A decomino in the magnetic field B = 2

· · · ■ ·
■ ■ ■ ■ ·
■ ■ ■ ■ ■

These unit squares have the origin at the picture's lower left corner. Bound the lowest eigenvalue λ₁ of the continuum (−i∇ − A)², with curl A = B and hard walls.

Bounds, including that on |A|, are rounded outwards (lower ones down, upper ones up). Percentages come from the printed bounds.

The flux is 2×10/2π = 3.18 quanta. Take A = B(−0.6y + 0.7, 0.4x − 1).

hull corner | A/B | squared
(0, 0) | (0.7, −1) | 1.49
(5, 0) | (0.7, 1) | 1.49
(5, 1) | (0.1, 1) | 1.01
(4, 3) | (−1.1, 0.6) | 1.57
(3, 3) | (−1.1, 0.2) | 1.25
(0, 2) | (−0.5, −1) | 1.25

So |A| ≤ 1.26B, and by the triangle inequality no √λₙ moves faster than 1.26 per unit of B. If the bound so carried for level n exceeds Ritz value n − 1, Lehmann–Goerisch restores tight lower bounds below n. Each step thus spends at least one level. At B = 0, where Lehmann–Goerisch starts the chain from Liu's bound on a higher level, 3.0167 ≤ λ₁ ≤ 3.0169. Each row carries one bound to the next field, checks it against the Ritz value below it, and encloses λ₁ there.

at the old B | new B | carried bound | Ritz | λ₁
λ₃₁ ≥ 48.11 | 0.02 | (√48.11 − 0.0252)² ≥ 47.76 | λ₃₀ ≤ 46.43 | 3.016 to 3.017
λ₂₈ ≥ 44.38 | 0.04 | (√44.38 − 0.0252)² ≥ 44.04 | λ₂₇ ≤ 43.17 | 3.016 to 3.018
λ₂₅ ≥ 41.26 | 0.06 | (√41.26 − 0.0252)² ≥ 40.93 | λ₂₄ ≤ 40.37 | 3.017 to 3.018
λ₂₃ ≥ 39.28 | 0.16 | (√39.28 − 0.126)² ≥ 37.71 | λ₂₂ ≤ 36.75 | 3.019 to 3.020
λ₂₂ ≥ 36.45 | 0.18 | (√36.45 − 0.0252)² ≥ 36.14 | λ₂₁ ≤ 35.31 | 3.020 to 3.021
λ₂₀ ≥ 34.31 | 0.3 | (√34.31 − 0.1512)² ≥ 32.56 | λ₁₉ ≤ 31.91 | 3.026 to 3.027
λ₁₉ ≥ 31.62 | 0.36 | (√31.62 − 0.0756)² ≥ 30.77 | λ₁₈ ≤ 30.41 | 3.030 to 3.031
λ₁₈ ≥ 30.21 | 0.4 | (√30.21 − 0.0504)² ≥ 29.65 | λ₁₇ ≤ 29.17 | 3.033 to 3.034
λ₁₇ ≥ 29.00 | 0.54 | (√29.00 − 0.1764)² ≥ 27.13 | λ₁₆ ≤ 26.66 | 3.047 to 3.048
λ₁₆ ≥ 26.53 | 0.62 | (√26.53 − 0.1008)² ≥ 25.50 | λ₁₅ ≤ 25.24 | 3.056 to 3.058
λ₁₅ ≥ 25.10 | 0.68 | (√25.10 − 0.0756)² ≥ 24.34 | λ₁₄ ≤ 23.91 | 3.065 to 3.066
λ₁₄ ≥ 23.79 | 0.74 | (√23.79 − 0.0756)² ≥ 23.05 | λ₁₃ ≤ 22.82 | 3.074 to 3.075
λ₁₂ ≥ 22.53 | 0.92 | (√22.53 − 0.2268)² ≥ 20.42 | λ₁₁ ≤ 20.30 | 3.105 to 3.106
λ₁₁ ≥ 20.25 | 1.18 | (√20.25 − 0.3276)² ≥ 17.40 | λ₁₀ ≤ 17.30 | 3.161 to 3.162
λ₁₀ ≥ 17.25 | 1.22 | (√17.25 − 0.0504)² ≥ 16.83 | λ₉ ≤ 16.73 | 3.171 to 3.172
λ₉ ≥ 16.67 | 1.44 | (√16.67 − 0.2772)² ≥ 14.48 | λ₈ ≤ 14.38 | 3.231 to 3.232
λ₈ ≥ 14.34 | 1.48 | (√14.34 − 0.0504)² ≥ 13.96 | λ₇ ≤ 13.85 | 3.243 to 3.244
λ₇ ≥ 13.78 | 1.68 | (√13.78 − 0.252)² ≥ 11.97 | λ₆ ≤ 11.82 | 3.308 to 3.309
λ₆ ≥ 11.79 | 1.76 | (√11.79 − 0.1008)² ≥ 11.10 | λ₅ ≤ 10.98 | 3.336 to 3.337
λ₅ ≥ 10.91 | 1.88 | (√10.91 − 0.1512)² ≥ 9.934 | λ₄ ≤ 9.797 | 3.380 to 3.381
λ₄ ≥ 9.733 | 2 | (√9.733 − 0.1512)² ≥ 8.812 | λ₃ ≤ 7.086 | 3.42731 to 3.42745

After 21 steps with 1041 quintic functions (6.9 s), 3.42731 ≤ λ₁ ≤ 3.42745, a width of 0.034% of the magnetic shift, which is about 3.42745 − 3.0167 = 0.41075. Also 4.811 ≤ λ₂ ≤ 4.812 and 7.083 ≤ λ₃ ≤ 7.086. The Landau bound λ₁ ≥ B reaches 58% of λ₁, and the diamagnetic bound, which is the field-free 3.0167, reaches 88%. Uncertified, the field-free state has the position covariance C ≈ [0.572, 0.006; 0.006, 0.136], so its shift B² det C/tr C ≈ 0.439 in the best linear gauge is 1.07 times the true one.